²⁰Ne in the p1/2–s1/2–d5/2 shell model with pairing and quadrupole forces, spin 0

²⁰Ne is modelled as four protons and four neutrons outside an inert ¹²C core, in the finite basis of the orbits 0p1/2, 1s1/2 and 0d5/2 at ε = 0, 3.1 and 3.9 MeV. They interact only through isovector pairing of time-reversed states, with G = 1 MeV (so that a J = 0 pair in one orbit gains (j + ½)G), and the force −0.2 MeV·(r₁r₂/b²)² P₂(cos θ₁₂) between distinct nucleons, for oscillator orbitals of length b. Bound E, the lowest of the 256 levels with spin I = 0 and either parity.

After allowing for any numerical error, bounds are rounded outwards (lower ones down, upper ones up). Gaps come from the printed numbers.

Diagonal elements of the interaction V, in MeV:
p1/2–p1/2, J = 0, 1: −1.00, 0
p1/2–s1/2, J = 0, 1: 0, 0 (T = 0) and 0, 0 (T = 1)
p1/2–d5/2, J = 2, 3: 0, 0 (T = 0) and 0, 0 (T = 1)
s1/2–s1/2, J = 0, 1: −1.00, 0
s1/2–d5/2, J = 2, 3: 0.08, −0.40 (T = 0) and −0.08, 0.40 (T = 1)
d5/2–d5/2, J = 0…5: −3.56, −0.37, −0.06, 0.23, 0.28, −0.20
Between J = 0 pairs in p1/2, s1/2, d5/2, V ≈ [−1.00, −1.00, −1.73; −1.00, −1.00, −2.42; −1.73, −2.42, −3.56].

Average over all determinants of protons (p1/2)² (s1/2)², neutrons (p1/2)² (s1/2)². Pair counts times means of the unrounded V, isospin 0 then 1, are 3·0 + 3·(−1.000) for p1/2–p1/2 and 3·0 + 3·(−1.000) for s1/2–s1/2, with a mean of 0 for the other 16 pairs. With Σε = 12.4, this centroid, taken without regard to spin, is 6.40.

H is the sum over 28 pairs of V + (ε₁ + ε₂)/7, whose lowest eigenvalues, with their (J, T), are at least −4.976 (0⁺, 1), −0.001 (1⁺, 0), 0.001 (0⁺, 1) and 0.276 (3⁺, 0). So E ≥ 28·(−4.976) ≥ −139.33. By Yang's bound one pair state holds at most 8·14/(2·20) = 14/5 pairs, so filling the multiplets gives E ≥ (42/5)·(−4.976) + (42/5)·(−0.001) + (42/5)·0.001 + (14/5)·0.276 ≥ −41.03.

Minimizing ⟨H⟩ over two-body density matrices that obey necessary conditions gives a lower bound. Coupled to good angular momentum, the matrix has 30 entries, with ⟨I²⟩ = 0. D, Q and G require ⟨O†O⟩ ≥ 0 for O = aa, a†a† and a†a, and T1 and T2 require ⟨O†O + OO†⟩ ≥ 0 for a†a†a† and a†a†a, in blocks labelled by the rank, parity and isospin of O. Where a row's optimum clearly violates a block not yet imposed, one is named.
conditions | blocks, largest size | E ≥ | gap | violated eigenvalue | time
D | 16, 3 | −86.330 | 1004% | G(1⁺, 0): −3.4 | 20 ms
DQ | 32, 3 | −86.151 | 1002% | G(0⁻, 0): −3.0 | 30 ms
DG | 36, 3 | −3.791 | 21% | T2(5/2⁺, 1/2): −0.12 | 30 ms
DQG | 52, 3 | −3.791 | 21% | T2(5/2⁺, 1/2): −0.12 | 40 ms
+T1 | 75, 8 | −3.753 | 21% | T2(3/2⁺, 1/2): −0.10 | 80 ms
+T2 | 102, 24 | −2.077 | 0.89% | – | 0.2 s
From above, diagonalization in the better parity sector (2,718 states, 80 ms) gives −2.002. So −2.077 ≤ E ≤ −2.002 MeV, with the lower bound from the +T2 row, whose own certificate isn't printed. Gaps to that upper bound are shares of 8.402 MeV, the trial state's gain below the centroid.

In the trial state, the DQG certificate's squares make up its gap of 1.789 MeV (D 69%, G 31%). Of its 20 G blocks, these matter most. Listed, from unrounded values, are the lowest eigenvalue at the DQ optimum, the MeV lost if the block is dropped, its squares' value in the trial state, and the main transitions in its leading square (where that is well determined).
block | eigenvalue | loss | value | transitions
(0⁺, 1) | −0.58 | 9.2 | 0.07 | 65% d5/2→d5/2, 22% s1/2→s1/2, 13% p1/2→p1/2
(1⁺, 0) | −3.00 | 4.1 | 0.04 | –
(3⁺, 0) | −1.52 | 2.9 | 0.12 | 57% d5/2→s1/2, 26% s1/2→d5/2, 17% d5/2→d5/2
(3⁻, 0) | −1.52 | 1.6 | 0.09 | 88% d5/2→p1/2, 12% p1/2→d5/2
(2⁻, 0) | −1.52 | 1.4 | 0.06 | 88% d5/2→p1/2, 12% p1/2→d5/2
(2⁺, 0) | −1.52 | 1.0 | 0.05 | 63% d5/2→s1/2, 37% s1/2→d5/2
(1⁻, 0) | −3.00 | 0.69 | 0.01 | 89% s1/2→p1/2, 11% p1/2→s1/2
(5⁺, 0) | −0.73 | 0.60 | 0.06 | 100% d5/2→d5/2

The orbits' occupations (uncertified), and the number of pairs in the fullest J = 0 isotriplet:
optimum | p1/2 | s1/2 | d5/2 | pairs
DQ | 2.00 | 2.00 | 4.00 | 20.40
DQG | 3.33 | 1.82 | 2.85 | 3.38
+T1 | 3.38 | 1.76 | 2.86 | 3.36
+T2 | 3.64 | 1.67 | 2.70 | 3.25
diagonalization | 3.64 | 1.67 | 2.69 | 3.25

The lowest level of each of these spins, with the same H, has these two lower bounds and upper bound:
I | DQG | +T2 | E ≤
0 | −3.80 | −2.08 | −2.00
2 | −3.38 | −1.30 | 2.30
4 | −2.24 | 1.00 | 4.59
6 | 0.37 | 5.02 | 10.27
8 | 4.84 | 11.16 | 12.26
10 | 11.54 | 22.35 | 23.30
Above the I = 0 level, I = 2 lies at 0.70 to 4.38, I = 4 lies at 3.00 to 6.67 and I = 6 lies at 7.02 to 12.35 MeV, and I = 8 and 10 lie above it too.